Lower bounds from smaller clusters, for a negative biexciton with hole masses 3 and 1 and electron masses 10, 1 and 1

Five point charges move in continuous three-dimensional space, with H = Σ pᵢ²/2mᵢ + Σᵢ<ⱼ qᵢqⱼ/rᵢⱼ and ħ = 1. Particles 1 to 5 have charges −1, +1, +1, −1, −1 and masses 10, 3, 1, 1, 1. E is the bottom of the spectrum, at zero total momentum, with identical particles symmetric in space. Labels such as 12 name groups of particles. Bound E by splitting H.

Bounds are rounded outwards (lower ones down, upper ones up). Gaps, and percentages of them, come from the printed numbers.

If H is split into pieces, E is at least the sum of their ground energies. An attraction −g/r with kinetic energy νk²/2, where the momentum k is conjugate to the separation, has the ground energy −g²/(2ν). An isolated pair has ν = 1/mᵢ + 1/mⱼ:
attracting pairs | g | ν | energy alone
12 | 1 | 13/30 | −15/13
13 | 1 | 1.1 | −5/11
24, 25 | 1 | 4/3 | −0.375
34, 35 | 1 | 2 | −0.25

Drop the repulsions (14, 15, 23, 45) and divide each particle's kinetic energy equally among its attractions. Rounded down, the pairs get ν₁₂ = 0.1611; ν₁₃ = 0.3833; ν₂₄ = ν₂₅ = 11/18; ν₃₄ = ν₃₅ = 5/6, so E ≥ −½[1/0.1611 + 1/0.3833 + 2 × 1/(11/18) + 2 × 1/(5/6)] ≥ −7.2445. Better, particle 1 gives all to 12; 2 gives all to 12; 3 gives 0.6 to 13, 0.2 to 34 and 0.2 to 35; 4 gives 0.6 to 24 and 0.4 to 34; 5 gives 0.6 to 25 and 0.4 to 35. Then ν₁₂ = 13/30; ν₁₃ = ν₂₄ = ν₂₅ = ν₃₄ = ν₃₅ = 0.6, and E ≥ −½[1/(13/30) + 5 × 1/0.6] ≥ −5.3206.

At zero total momentum p₁ can be eliminated, and any combination Σcₙpₙ with cⱼ − cᵢ = 1 (and c₁ = 0) is conjugate to the separation of i and j. A semidefinite program picks
k₁₂ = p₂ + 0.244p₃ + 0.422p₄ + 0.422p₅, ν₁₂ = 0.398
k₁₃ = 0.075p₂ + p₃ + 0.25p₄ + 0.25p₅, ν₁₃ = 0.72
k₂₄ = −0.129p₂ + 0.127p₃ + 0.871p₄ + 0.025p₅, ν₂₄ = 0.845
k₂₅ = −0.129p₂ + 0.127p₃ + 0.025p₄ + 0.871p₅, ν₂₅ = 0.845
k₃₄ = 0.03p₂ − 0.41p₃ + 0.59p₄ − 0.047p₅, ν₃₄ = 0.974
k₃₅ = 0.03p₂ − 0.41p₃ − 0.047p₄ + 0.59p₅, ν₃₅ = 0.974
To three decimals, Σνk² is 0.432p₂² + 1.098p₃² + 1.099p₄² + 1.099p₅² + 0.199p₂·p₃ + 0.199p₂·p₄ + 0.199p₂·p₅ + 0.201p₃·p₄ + 0.201p₃·p₅ + 0.197p₄·p₅, and twice the kinetic energy is 0.433p₂² + 1.1p₃² + 1.1p₄² + 1.1p₅² + 0.2p₂·p₃ + 0.2p₂·p₄ + 0.2p₂·p₅ + 0.2p₃·p₄ + 0.2p₃·p₅ + 0.2p₄·p₅. Unrounded, the latter minus the former is positive semidefinite. So E ≥ −½[1/0.398 + 1/0.72 + 2 × 1/0.845 + 2 × 1/0.974] ≥ −4.1609.

A triple can also keep part of a repulsion. Each takes a positive part of the kinetic form, which fixes its three ν (rounded here, with their shares of the isolated values; the rest of each is spent in triples that lack that pair). Its energy is at least inf (hφ)/φ for its Hamiltonian h and any φ > 0 (Barta). Here log φ is a polynomial of 255 terms in compactified distances, and Bernstein expansions verify the infimum. With optimized shares:
123: potential −0.36/r₁₂ − 0.64/r₁₃ + 0.63/r₂₃, with ν₁₂ = 0.1479 (34%), ν₁₃ = 0.4666 (42%), ν₂₃ = 0.1636 (12%). Its pair 13 alone would have −0.4389, and the triple is above −0.44176.
124 (and likewise 125): potential −0.32/r₁₂ − 0.75/r₂₄ + 0.74/r₁₄, with ν₁₂ = 0.1396 (32%), ν₂₄ = 0.7642 (57%), ν₁₄ = 0.2505 (23%). Its pair 24 alone would have −0.3680, and the triple is above −0.37649.
245: potential −0.11/r₂₄ − 0.11/r₂₅ + 0.19/r₄₅, with ν₂₄ = 0.1288 (9.7%), ν₂₅ = 0.1288 (9.7%), ν₄₅ = 0.1774 (8.9%). Its pair 24 alone would have −0.04697, and the triple is above −0.04705.
134 (and likewise 135): potential −0.18/r₁₃ − 0.24/r₃₄ + 0.26/r₁₄, with ν₁₃ = 0.1944 (18%), ν₃₄ = 0.3455 (17%), ν₁₄ = 0.0238 (2.2%). Its pair 34 alone would have −0.08336, and the triple is above −0.08429.
345: potential −0.6/r₃₄ − 0.6/r₃₅ + 0.81/r₄₅, with ν₃₄ = 0.8451 (42%), ν₃₅ = 0.8451 (42%), ν₄₅ < 0.0001. Its pair 34 alone would have −0.2130, and the triple is above −0.21333.
234 (and likewise 235): potential −0.14/r₂₄ − 0.16/r₃₄ + 0.185/r₂₃, with ν₂₄ = 0.2119 (16%), ν₃₄ = 0.2768 (14%), ν₂₃ = 0.0043 (0.32%). Its pair 34 alone would have −0.04624, and the triple is above −0.04670.
So E ≥ −0.44176 − 2 × 0.37649 − 0.04705 − 2 × 0.08429 − 0.21333 − 2 × 0.04670 ≥ −1.7171.

From above, the separately calculated fragments 345 + 12 give E ≤ −1.4158, which 300 correlated Gaussians don't improve. Relative to that energy:
pieces | E ≥ | gap | seconds
pairs, equal shares | −7.2445 | 412% | –
pairs, tuned shares | −5.3206 | 276% | –
pairs, mixed momenta | −4.1609 | 194% | 0.04
triples | −1.7171 | 21% | 120
Thus −1.7171 ≤ E ≤ −1.4158, from the row for triples. Triples close 89% of the gap that pairs leave.

The rest is uncertified. The triples' own trial energies add up to −1.6943, so up to about 7.6% of their gap comes from bounding them, and the rest from the splitting. With the repulsions dropped, the best triples would give about −4.04. The last column is the loss, relative to |E|, of the best splitting without that triple and its copies.
triple | loss without it
123 | 16%
124 (×2) | 34%
245 | 0.90%
134 (×2) | 7.7%
345 | 9.2%
234 (×2) | 5.1%